The Neumann gap of a polyomino of 18 squares

· · · · A ·
· B · · C ·
D E · F G H
· I J K · ·
L M · N O P
Q · · · R ·

With ∂ψ/∂n = 0 on the boundary of these 18 unit squares, the continuum −∇² has λ₁ = 0. Bound λ₂. Refine the bounds with high-order elements.

Bounds are rounded outwards (lower ones down, upper ones up). Widths come from the printed bounds.

Let m be the mean of ψ on a square. Over adjacent pairs, Σ(m − m′)² ≤ ∫|∇ψ|², and the variance within the squares is at most ∫|∇ψ|²/π². Adding the variances between and within them gives 1/λ₂ ≤ 1/a + 1/π², where a is the gap of the squares' graph Laplacian.

The graph is a tree. Join every pair of squares by its path. By Cauchy–Schwarz, 18/a is at most the largest total length of the paths through one link.

link | smaller side | sizes | each side's summed distances to it | total length
JK | BDEIJLMQ | 8, 10 | 18, 22 | 8×10 + 10×18 + 8×22 = 436
IJ | BDEILMQ | 7, 11 | 11, 32 | 7×11 + 11×11 + 7×32 = 422
FK | ACFGH | 5, 13 | 8, 35 | 5×13 + 13×8 + 5×35 = 344
FG | ACGH | 4, 14 | 4, 48 | 4×14 + 14×4 + 4×48 = 304
KN | NOPR | 4, 14 | 5, 39 | 4×14 + 14×5 + 4×39 = 282
IM | LMQ | 3, 15 | 3, 48 | 3×15 + 15×3 + 3×48 = 234
NO | OPR | 3, 15 | 2, 53 | 3×15 + 15×2 + 3×53 = 234
EI | BDE | 3, 15 | 2, 49 | 3×15 + 15×2 + 3×49 = 222
CG | AC | 2, 16 | 1, 63 | 2×16 + 16×1 + 2×63 = 174
LM | LQ | 2, 16 | 1, 63 | 2×16 + 16×1 + 2×63 = 174
AC | A | 1, 17 | 0, 79 | 17 + 79 = 96
LQ | Q | 1, 17 | 0, 79 | 17 + 79 = 96
OP | P | 1, 17 | 0, 69 | 17 + 69 = 86
OR | R | 1, 17 | 0, 69 | 17 + 69 = 86
BE | B | 1, 17 | 0, 65 | 17 + 65 = 82
DE | D | 1, 17 | 0, 65 | 17 + 65 = 82
GH | H | 1, 17 | 0, 65 | 17 + 65 = 82

So a ≥ 9/218 and λ₂ ≥ 0.0411. The Laplacian has the diagonal (1, 1, 2, 1, 3, 2, 3, 1, 3, 2, 3, 2, 2, 2, 3, 1, 1, 1). With 0.071 taken off it, the pivots are 0.929, 0.929, 0.853, 0.929, 0.776, 1.93, 1.24, 0.121, 1.64, 1.32, −0.014, 1.93, 15.9, 4.28, 2.70, 0.558, 0.079, 0.0011. Only K's is negative, so a > 0.071 and λ₂ ≥ 0.0704. From above, try a bilinear ψ with these corner values:

  ·   ·   ·   ·  22  22   ·
  · −19 −19   ·  21  21   ·
−19 −18 −18  11  15  18  19
−19 −17 −12   4  11  18  19
−20 −17 −12   3   8  10  11
−20 −19 −17   7   9  10  11
−21 −21   ·   ·  10  10   ·

Summed from A to R, ∫|∇ψ|² = (6 + 6 + 144 + 16 + 136 + 372 + 190 + 6 + 150 + 1444 + 244 + 34 + 156 + 120 + 16 + 6 + 16 + 4)/6 = 511, ∫ψ² = (16644 + 12324 + 12726 + 11998 + 9568 + 3966 + 8740 + 12324 + 7644 + 1372 + 1642 + 13012 + 9582 + 1698 + 3088 + 3972 + 14770 + 3424)/36 = 24749/6 and ∫ψ = 0. Without its mean, ψ gives λ₂ ≤ 0.124. On triangles of diameter h, Crouzeix–Raviart elements with Liu's correction, and conforming linear ones, give these lower and upper bounds:

h | edges | lower | upper | width/upper | time
1 | 127 | 0.087 | 0.125 | 30% | 7 ms
1/2 | 470 | 0.095 | 0.111 | 14% | 10 ms
1/4 | 1804 | 0.0993 | 0.1053 | 5.7% | 30 ms
1/8 | 7064 | 0.1010 | 0.1034 | 2.3% | 0.2 s (also bounding λ₃ to λ₆)

The finest mesh also proves λ₃ ≥ ρ = 0.164. For a normalized trial state u of energy Λ < ρ and a field σ with div σ = −Λu and σ·n = 0 on the walls, let η² = ∫|σ − ∇u|². Lehmann–Goerisch gives 1/λ₂ ≤ 1/Λ + ρη²/(Λ²(ρ − Λ)).

degree | triangles | η² | lower | upper Λ | width/upper | time
2 | 72 | 0.0047 | 0.093 | 0.1055 | 12% | 10 ms
3 | 408, graded | 5.8×10⁻⁵ | 0.10203 | 0.10219 | 0.16% | 40 ms
4 | 744, graded | 1.63×10⁻⁶ | 0.1021409 | 0.1021453 | 0.0043% | 0.1 s